The monomer–dimer gas on a three-dimensional net with coordination 5, 6 and 7

The infinite net has sites A, B and C in each cell (r₁,r₂,r₃). The bonds are A–A(0,0,1), A–B(1,0,0), A–C, A–C(0,0,−1), B–B(0,0,1), B–C, B–C(0,−1,0), B–C(0,0,−1), C–C(0,0,1) and their translates, where a bare letter means cell 0. Dimers cover bonds, no two sharing a site, with activity z = 1/4. Bound the pressure p = lim (ln Z)/N per site.

Bounds are rounded outwards (lower ones down, upper ones up). Gaps and percentages come from the printed numbers.

By Heilmann–Lieb the matching polynomial's roots are real, with squares x ≤ 4(7 − 1) = 24. So p is the mean of g(x) = ½ ln(1 + (1/4)x), whose derivatives alternate in sign. By Godsil, ⟨xᵏ⟩ counts closed walks of length 2k on the tree of self-avoiding paths.

From A, the paths of 1, 2, … steps number 5, 25, 126, 608, 2872, and the closed walks of 2, 4, … steps 5, 5² + 2×4 + 5 + 2×6 = 50, 5³ + 2×5×25 + 2×4² + 5² + 2×6² + 126 = 630, then 8916 and 135108.
From B, the paths of 1, 2, … steps number 6, 32, 158, 732, 3404, and the closed walks of 2, 4, … steps 6, 6² + 4 + 2×5 + 3×6 = 68, 6³ + 2×6×32 + 4² + 2×5² + 3×6² + 158 = 932, then 13968 and 220320.
From C, the paths of 1, 2, … steps number 7, 35, 162, 768, 3610, and the closed walks of 2, 4, … steps 7, 7² + 2×4 + 3×5 + 2×6 = 84, 7³ + 2×7×35 + 2×4² + 3×5² + 2×6² + 162 = 1174, then 17686 and 278860.
With four rings of 3 bonds per cell, the mean first departs from that on the tree of all non-reversing paths at k = 3: 920 − 6×4/3 = 912.

For k = 0, 1, …, the moments mₖ = ⟨xᵏ⟩ begin 1, 6, 202/3, 912, 40570/3, 634288/3, 10266748/3, 170303732/3. The means of (24 − x)xᵏ begin 18, 230/3, 704, 25094/3, 339392/3, 4956164/3.

A Gauss, Radau or Lobatto rule replaces the spectrum by a few weighted nodes with the same moments up to order K, fixing none, one or both ends of x's range as nodes. The others are the roots of a polynomial that is orthogonal under the weight which vanishes at those ends. The rule integrates a Hermite interpolant of g, whose remainder has one sign, so rules with a node at 0 give lower bounds and the others upper bounds.
K = 1: Lobatto gives (3/4) g(0) + (1/4) g(24), so p ≥ 0.243.
   Gauss gives g(6), so p ≤ 0.459.
K = 2: Radau gives (47/101) g(0) + (54/101) g(101/9), so p ≥ 0.357.
   Radau gives (486/533) g(115/27) + (47/533) g(24) ≈ 0.331 + 0.086, so p ≤ 0.417.
K = 3: Lobatto gives 0.4021 g(0) + 0.5635 g(1056/115) + 0.03441 g(24) ≈ 0 + 0.336 + 0.033, so p ≥ 0.369.
   Gauss, from the roots of 141x² − 2286x + 4222, gives 0.6761 g(2.126) + 0.3239 g(14.09) ≈ 0.1441 + 0.2444, so p ≤ 0.389.
K = 4: Radau, from the roots of 2111x² − 44397x + 177361, gives 0.2995 g(0) + 0.48279 g(5.3619) + 0.2177 g(15.67) ≈ 0 + 0.20527 + 0.17338, so p ≥ 0.3786.
   Radau, from the roots of 15287x² − 217329x + 327769, gives 0.6172 g(1.715) + 0.36923 g(12.502) + 0.01356 g(24) ≈ 0.11011 + 0.26163 + 0.01319, so p ≤ 0.3850.
K = 5: Lobatto, from the roots of 327769x² − 6265408x + 21771767, gives 0.2723 g(0) + 0.4645 g(4.565) + 0.2579 g(14.55) + 0.005319 g(24) ≈ 0 + 0.1768 + 0.1978 + 0.0052, so p ≥ 0.3798.
   Gauss, from the roots of 159359x³ − 4121490x² + 25872271x − 23055374, gives 0.4923 g(1.064) + 0.3509 g(8.183) + 0.15675 g(16.616) ≈ 0.0581 + 0.1954 + 0.1285, so p ≤ 0.3820.

Gaps are relative to the last row's midpoint, p ≈ 0.381, and K = 9 is skipped.
K | p ≥ | p ≤ | gap/p
6 | 0.38082 | 0.38161 | 0.21%
7 | 0.38096 | 0.38125 | 0.076%
8 | 0.38109 | 0.38120 | 0.029%
10 | 0.381129 | 0.381144 | 0.0039%
11 | 0.3811317 | 0.3811374 | 0.0015%
These rules and 11 exact moments took 3 s. The Mayer series begins 3/4 − 101/96 + 19/8 − 20285/3072 ≈ −4.530, with growing terms. At K = 8, knowing only x ≤ 48 gives p ≤ 0.38123, and having no ceiling p ≤ 0.38125, which multiply the gap by 1.3 and 1.5.

The covered share of the sites is ρ = ⟨zx/(1 + zx)⟩. Its derivatives in x alternate too, and the rules without the top node are Padé approximants. These are the first few.
ρ ≤ 6z/(1 + 6z) = 0.6000
ρ ≥ 54z/(9 + 101z) ≥ 0.3941
ρ ≤ (846z + 4222z²)/(141 + 2286z + 4222z²) ≤ 0.4869
ρ ≥ (37998z + 372724z²)/(6333 + 133191z + 532083z²) ≥ 0.4499
ρ ≤ (2868462z + 41996302z² + 69166122z³)/(478077 + 12364470z + 77616813z² + 69166122z³) ≤ 0.4655
K = 11 gives 0.460928 ≤ ρ ≤ 0.460985. The Bethe approximation, which ignores rings, gives p ≈ 0.38175, and that lies 0.16% of p above the upper bound.